Gap of a frustration-free condensate with 3 modes

N bosons with annihilators a, b, c have the Hamiltonian H/N, where H = B₁†B₁ + B₂†B₂ + 2B₃†B₃ + B₄†B₄ + 2B₅†B₅ and
B₁ = a² − 2ab
B₂ = a² − 4b²
B₃ = a² − 4c²
B₄ = ab − ac
B₅ = ac − 2c²
Bound the least nonzero level Δ as N → ∞.

All bounds are rounded outwards (lower ones down, upper ones up). The percentage width comes from the printed bounds.

H is a sum of positive terms hᵢⱼ, one for each pair of particles. On monomials in the creation operators it acts by differentiation, and is an integer matrix. Two particles: H = [[8,−2,0,−8,−16], [−4,5,−1,0,0], [0,−1,3,0,−8], [−8,0,0,32,0], [−16,0,−4,0,80]] on a²,ab,ac,b²,c²; and H = 0 on any other pair. So a pair term has norm at most 83.834.

Upper bounds. A condensate φ on which every B vanishes has zero energy. Move one boson to an eigenvector of the weighted sum of ∇B∇Bᵀ/|φ|². That state is an eigenstate of H/N up to an error of order 1/√N, so each nonzero eigenvalue x is at least Δ. For example, by amplitudes a:b:c,
2:1:1 has [[27,−20,−34], [−20,42,−2], [−34,−2,70]]/3, x(3x² − 139x + 1468) = 0, so Δ ≤ (139 − √1705)/6 ≤ 16.285.

Lower bounds. H² sums products of pair terms that coincide (≥ 0), share one particle (T) or are disjoint (R ≥ 0). If T + tR ≥ κH for n particles and some fixed t, averaging over the n-subsets of N particles gives T + tR(n − 3)/(N − 3) ≥ κH(N − 2)/(n − 2). For large N the left side is at most H², so Δ ≥ κ/(n − 2). For n = 3, κ is the least generalized eigenvalue away from the zero mode. On the class of connected states on which H acts:
a³,a²b,a²c,ab²,abc,ac²,b³,b²c,bc²,c³: H = [[24,−4,0,−8,0,−16,0,0,0,0], [−12,18,−2,−4,0,0,−24,0,−16,0], [0,−2,14,0,−2,−8,0,−8,0,−48], [−24,−4,0,42,−1,0,0,0,0,0], [0,0,−4,−2,8,−2,0,0,−8,0], [−48,0,−8,0,−1,86,0,0,0,−24], [0,−8,0,0,0,0,96,0,0,0], [0,0,−8,0,0,0,0,32,0,0], [0,−16,0,0,−4,0,0,0,80,0], [0,0,−16,0,0,−8,0,0,0,240]], T = [[408,−84,4,−192,24,−352,96,0,64,384], [−252,380,−48,−124,6,136,−1776,16,−160,96], [12,−48,628,12,−10,120,48,−48,48,−7776], [−576,−124,12,818,−42,258,0,0,0,0], [144,12,−20,−84,32,−140,0,0,−40,24], [−1056,136,120,258,−70,1650,0,64,8,−5448], [96,−592,16,0,0,0,6144,0,0,0], [0,16,−48,0,0,64,0,0,0,0], [192,−160,48,0,−20,8,0,0,0,0], [384,32,−2592,0,4,−1816,0,0,0,38496]], κ = −3.071
That proves nothing.

Lower bounds on Δ as n grows. Knabe's version uses only the n-particle gap ε and the pair term's norm, and the other columns are κ/(n − 2):
n | largest matrix | gap ε of H ≥ | Knabe (ε − 83.834)/(n − 2) | t = 0 | t = 1 | t = 100 | seconds
3 | 10 | 6.961 | none | fails (≈ −3.1) | fails (≈ −3.1) | fails (≈ −3.1) | 0.02
4 | 15 | 13.38 | none | fails (≈ −0.78) | 2.93 | 14.9 | 0.02
5 | 21 | 21.44 | none | 2.19 | 4.34 | 16.05 | 0.03
7 | 36 | 43.36 | none | 2.62 | 6.71 | 16.199 | 0.03
10 | 66 | 91.43 | 0.9495 | 2.95 | 10.0 | 16.241 | 0.04
15 | 136 | 210.9 | 9.77 | 3.28 | 14.1 | 16.260 | 0.09
25 | 351 | 378.5 | 12.8 | 3.62 | 15.1 | 16.271 | 0.6

So 16.271 ≤ Δ ≤ 16.285, a width of 0.086% of the upper bound. A worst state (uncertified) at n = 25, t = 100 has mean composition 64:19:17%, against 67:17:17% (100% in all before rounding) for the best condensate above.